Moment bounds for a ligand-bridged chain of three spin-1 ions

The cluster has eight orbitals and 10 electrons, with model parameters in eV:
- ions A, B and C: orbitals d₁ and d₂ at ε = −9; U = 8, J = 1
- ligands L and M: orbital p at ε = 0; no interaction
Each atom has Σ εᵢnᵢ + U Σ nᵢ↑nᵢ↓, plus Kanamori's (U − 5J/2)nᵢnⱼ − 2J Sᵢ·Sⱼ + J(c†ᵢ↑c†ᵢ↓cⱼ↓cⱼ↑ + h.c.) for each pair of its orbitals. The hopping −t Σσ (c†ᵢσ cⱼσ + h.c.) has t = 0.6 for A(d₁)–L(p), B(d₁)–L(p), B(d₁)–M(p) and C(d₁)–M(p).

E(S) is this finite model's lowest energy with total spin S, measured from −39 eV, the rounded minimum without hopping. Do high-degree operators on single atoms or bilinears between atoms give the better lower bound?

Bounds are rounded outwards (lower ones down, upper ones up). Gaps and percentages come from the printed numbers, and those marked ≤ are rounded up.

Writing n(s) for n electrons with spin s, the interacting atoms have these lowest energies at and near their fillings:
- A, B and C: 1(1/2) at −9; 2(0) at −11; 2(1) at −13; 3(1/2) at −8

Without hopping, a lowest state has 2(1) on A, 2(0) on L, 2(1) on B, 2(0) on M and 2(1) on C, at −13 − 13 − 13. With it, numerical eigenvectors give E(0) ≤ −0.28432, E(1) ≤ −0.28580, E(2) ≤ −0.28284 and E(3) ≤ −0.2783. For certified lower bounds we minimize ⟨H⟩ over symmetric moments that make ⟨X†Y⟩ positive semidefinite for X and Y in one list for the whole cluster, in a state annihilated by Σnᵢ − 10, by the total Sᶻ − S and S⁺, and by operators that lead to an impossible sector. The list always has 1, c, c† and the bilinears within each atom.

One route adds the bilinears between atoms, which gives the D, Q and G conditions. The other makes each interacting atom's density matrix positive, and adds the spin-½ parts of its cubic operators c†cc and quintic ones c†c†ccc, with adjoints, in which just one orbital, a hopping one, appears an odd number of times. For example, with A's orbitals numbered in order, the commutator of c₁↑ with that atom's energy is −9c₁↑ + 8n₁↓c₁↑ + 5n₂↑c₁↑ + 6n₂↓c₁↑ − S⁻₂c₁↓ + c†₁↓c₂↓c₂↑. Spin dressing adds Sᶻc↑ + S⁻c↓, with an ion's spin and another atom's hopping electron.

constraints | moments for each S | seconds | E(0) ≥ | E(1) ≥ | E(2) ≥ | gap/|E(1)|
atomic density matrices | 70, 130, 130 | 0.4 | −0.484 | −0.483 | −0.391 | 69%
those + cubic | 120, 230, 230 | 0.6 | −0.2906 | −0.2901 | −0.2884 | 1.5%
those + cubic + quintic | 218, 426, 426 | 1.1 | −0.2896 | −0.2893 | −0.2874 | 1.2%
DQG | 188, 438, 438 | 1.3 | −0.2867 | −0.28672 | −0.28286 | 0.32%
DQG + atomic density matrices | 194, 448, 448 | 3.6 | −0.2866 | −0.28671 | −0.28286 | 0.32%
both routes | 318, 696, 696 | 4.6 | −0.2864 | −0.28649 | −0.28285 | 0.24%
both + spin dressing | 450, 975, 975 | 8.6 | −0.28447 | −0.28590 | −0.28285 | 0.035%

For the triplet, which hopping takes down to −0.286 eV, the atomic route leaves 3.8 times the gap that DQG does. The trial states put the singlet 1.48 meV above the triplet, and the table proves at least 1.33 meV. These are some uncertified optimal moments for S = 1, each rounded on its own, where a hop is Σσ (c†c + h.c.).

mean of | first row | with cubic | DQG | last row | trial state, symmetrized
electrons in A(d₁) | 1.000 | 1.014 | 1.014 | 1.014 | 1.014
electrons in A(d₂) | 1.026 | 1.003 | 1.000 | 1.000 | 1.000
electrons in L(p) | 1.954 | 1.971 | 1.972 | 1.972 | 1.972
electrons in B(d₁) | 1.000 | 1.019 | 1.028 | 1.027 | 1.027
electrons in B(d₂) | 1.041 | 1.006 | 1.000 | 1.000 | 1.000
spin squared on A | 1.967 | 1.979 | 1.982 | 1.982 | 1.982
spin squared on B | 1.949 | 1.967 | 1.965 | 1.965 | 1.966
hop A(d₁)–L(p) | 0.396 | 0.244 | 0.241 | 0.240 | 0.239
hop L(p)–B(d₁) | 0.394 | 0.242 | 0.235 | 0.234 | 0.233
spin product of A and B | −0.918 | −0.961 | −1.464 | −1.468 | −1.469

Scaling every hopping changes the comparison as follows.

S | factor | E(S) ≤ | with cubic | gap | DQG | gap
0 | 0.25 | −0.017984 | −0.018014 | ≤0.17% | −0.017996 | ≤0.07%
0 | 0.5 | −0.07175 | −0.07219 | 0.61% | −0.07192 | 0.24%
0 | 2 | −1.1019 | −1.1783 | 6.9% | −1.1313 | 2.7%
0 | 4 | −4.0699 | −4.715 | 16% | −4.275 | 5.0%
1 | 0.25 | −0.017991 | −0.018012 | 0.12% | −0.017996 | ≤0.03%
1 | 0.5 | −0.071857 | −0.07216 | 0.42% | −0.071919 | 0.086%
1 | 2 | −1.1206 | −1.1718 | 4.6% | −1.1328 | 1.1%
1 | 4 | −4.2038 | −4.661 | 11% | −4.2922 | 2.1%
2 | 0.25 | −0.017978 | −0.018005 | 0.15% | −0.017979 | ≤0.01%
2 | 0.5 | −0.071660 | −0.07205 | 0.54% | −0.071662 | ≤0.01%
2 | 2 | −1.08433 | −1.1474 | 5.8% | −1.08445 | ≤0.02%
2 | 4 | −4.0191 | −4.406 | 9.6% | −4.0213 | 0.055%